The monomer–dimer gas on a three-dimensional net with coordination 4 and 5

The infinite net has sites A, B and C in each cell (r₁,r₂,r₃). The bonds are A–B, A–B(1,0,0), A–C(0,−1,0), A–C(0,0,−1), A–C(0,−1,−1), B–B(1,0,0), B–C and their translates, where a bare letter means cell 0. Dimers cover bonds, no two sharing a site, with activity z = 1. Bound the pressure p = lim (ln Z)/N per site.

Bounds are rounded outwards (lower ones down, upper ones up). Gaps and percentages come from the printed numbers.

By Heilmann–Lieb the matching polynomial's roots are real, with squares x ≤ 4(5 − 1) = 16. So p is the mean of g(x) = ½ ln(1 + x), whose derivatives alternate in sign. By Godsil, ⟨xᵏ⟩ counts closed walks of length 2k on the tree of self-avoiding paths.

From A, the paths of 1, 2, … steps number 5, 17, 64, 230, 808, and the closed walks of 2, 4, … steps 5, 5² + 2×4 + 3×3 = 42, 5³ + 2×5×17 + 2×4² + 3×3² + 64 = 418, then 4542 and 52070.
From B, the paths of 1, 2, … steps number 5, 19, 64, 230, 836, and the closed walks of 2, 4, … steps 5, 5² + 4×4 + 3 = 44, 5³ + 2×5×19 + 4×4² + 3² + 64 = 452, then 5002 and 57918.
From C, the paths of 1, 2, … steps number 4, 16, 58, 208, 738, and the closed walks of 2, 4, … steps 4, 4² + 4×4 = 32, 4³ + 2×4×16 + 4×4² + 58 = 314, then 3398 and 38936.
With one ring of 3 bonds per cell, the mean first departs from that on the tree of all non-reversing paths at k = 3: 1190/3 − 6×1/3 = 1184/3.

For k = 0, 1, …, the moments mₖ = ⟨xᵏ⟩ begin 1, 14/3, 118/3, 1184/3, 4314, 148924/3, 1773748/3, 7218988. The means of (16 − x)xᵏ begin 34/3, 106/3, 704/3, 6002/3, 58148/3, 203012.

A Gauss, Radau or Lobatto rule replaces the spectrum by a few weighted nodes with the same moments up to order K, fixing none, one or both ends of x's range as nodes. The others are the roots of a polynomial that is orthogonal under the weight which vanishes at those ends. The rule integrates a Hermite interpolant of g, whose remainder has one sign, so rules with a node at 0 give lower bounds and the others upper bounds.
K = 1: Lobatto gives (17/24) g(0) + (7/24) g(16), so p ≥ 0.413.
   Gauss gives g(14/3), so p ≤ 0.868.
K = 2: Radau gives (79/177) g(0) + (98/177) g(59/7), so p ≥ 0.621.
   Radau gives (578/657) g(53/17) + (79/657) g(16) ≈ 0.623 + 0.170, so p ≤ 0.793.
K = 3: Lobatto gives 0.3758 g(0) + 0.5685 g(352/53) + (221/3968) g(16) ≈ 0 + 0.5780 + 0.0789, so p ≥ 0.656.
   Gauss, from the roots of 79x² − 950x + 1326, gives 0.6529 g(1.612) + 0.3471 g(10.41) ≈ 0.313 + 0.423, so p ≤ 0.736.
K = 4: Radau, from the roots of 663x² − 10369x + 31325, gives 0.2878 g(0) + 0.4772 g(4.091) + 0.2350 g(11.55) ≈ 0 + 0.388 + 0.297, so p ≥ 0.685.
   Radau, from the roots of 3175x² − 32361x + 35149, gives 0.5805 g(1.236) + 0.39215 g(8.9564) + 0.02730 g(16) ≈ 0.2336 + 0.4506 + 0.0387, so p ≤ 0.723.
K = 5: Lobatto, from the roots of 35149x² − 484570x + 1228047, gives 0.2567 g(0) + 0.4468 g(3.347) + 0.28275 g(10.439) + 0.01373 g(16) ≈ 0 + 0.328 + 0.345 + 0.019, so p ≥ 0.692.
   Gauss, from the roots of 27043x³ − 520040x² + 2445375x − 1629814, gives 0.4709 g(0.7955) + 0.3610 g(6.184) + 0.1681 g(12.25) ≈ 0.138 + 0.356 + 0.217, so p ≤ 0.711.
K = 6: Radau, from the roots of 814907x³ − 18605059x² + 119579412x − 187750511, gives 0.2125 g(0) + 0.38131 g(2.3263) + 0.28121 g(7.7887) + 0.12499 g(12.716) ≈ 0 + 0.22914 + 0.30560 + 0.16365, so p ≥ 0.6983.
   Radau, from the roots of 7567037x³ − 131463085x² + 541029372x − 300484049, gives 0.43020 g(0.65602) + 0.352058 g(5.30340) + 0.210736 g(11.4137) + 0.007004 g(16) ≈ 0.108500 + 0.324085 + 0.265401 + 0.009922, so p ≤ 0.7080.

Gaps are relative to the last row's midpoint, p ≈ 0.703, and some odd K are skipped.
K | p ≥ | p ≤ | gap/p
6 | 0.6983 | 0.7080 | 1.4%
7 | 0.6999 | 0.7050 | 0.73%
8 | 0.7015 | 0.7042 | 0.38%
10 | 0.70239 | 0.70316 | 0.11%
12 | 0.70263 | 0.70287 | 0.034%
13 | 0.70266 | 0.70280 | 0.020%
These rules and 13 exact moments took 3 s. The Mayer series begins 7/3 − 59/6 + 592/9 − 2157/4 ≈ −481.0, with growing terms. Over a range of z, K = 8 gives:
z | p ≥ | p ≤
1/4 | 0.328849 | 0.328879
1/2 | 0.49587 | 0.49627
1 | 0.7015 | 0.7042
2 | 0.938 | 0.949
4 | 1.196 | 1.227
10 | 1.558 | 1.631

The covered share of the sites is ρ = ⟨zx/(1 + zx)⟩. Its derivatives in x alternate too, and the rules without the top node are Padé approximants. These are the first few.
ρ ≤ 14z/(3 + 14z) ≤ 0.8236
ρ ≥ 98z/(21 + 177z) ≥ 0.4949
ρ ≤ (1106z + 3978z²)/(237 + 2850z + 3978z²) ≤ 0.7197
ρ ≥ (9282z + 66932z²)/(1989 + 31107z + 93975z²) ≥ 0.5997
ρ ≤ (378602z + 4089486z² + 4889442z³)/(81129 + 1560120z + 7336125z² + 4889442z³) ≤ 0.6749
K = 13 gives 0.64788 ≤ ρ ≤ 0.64880. The Bethe approximation, which ignores rings, gives p ≈ 0.70376, and that lies 0.14% of p above the upper bound.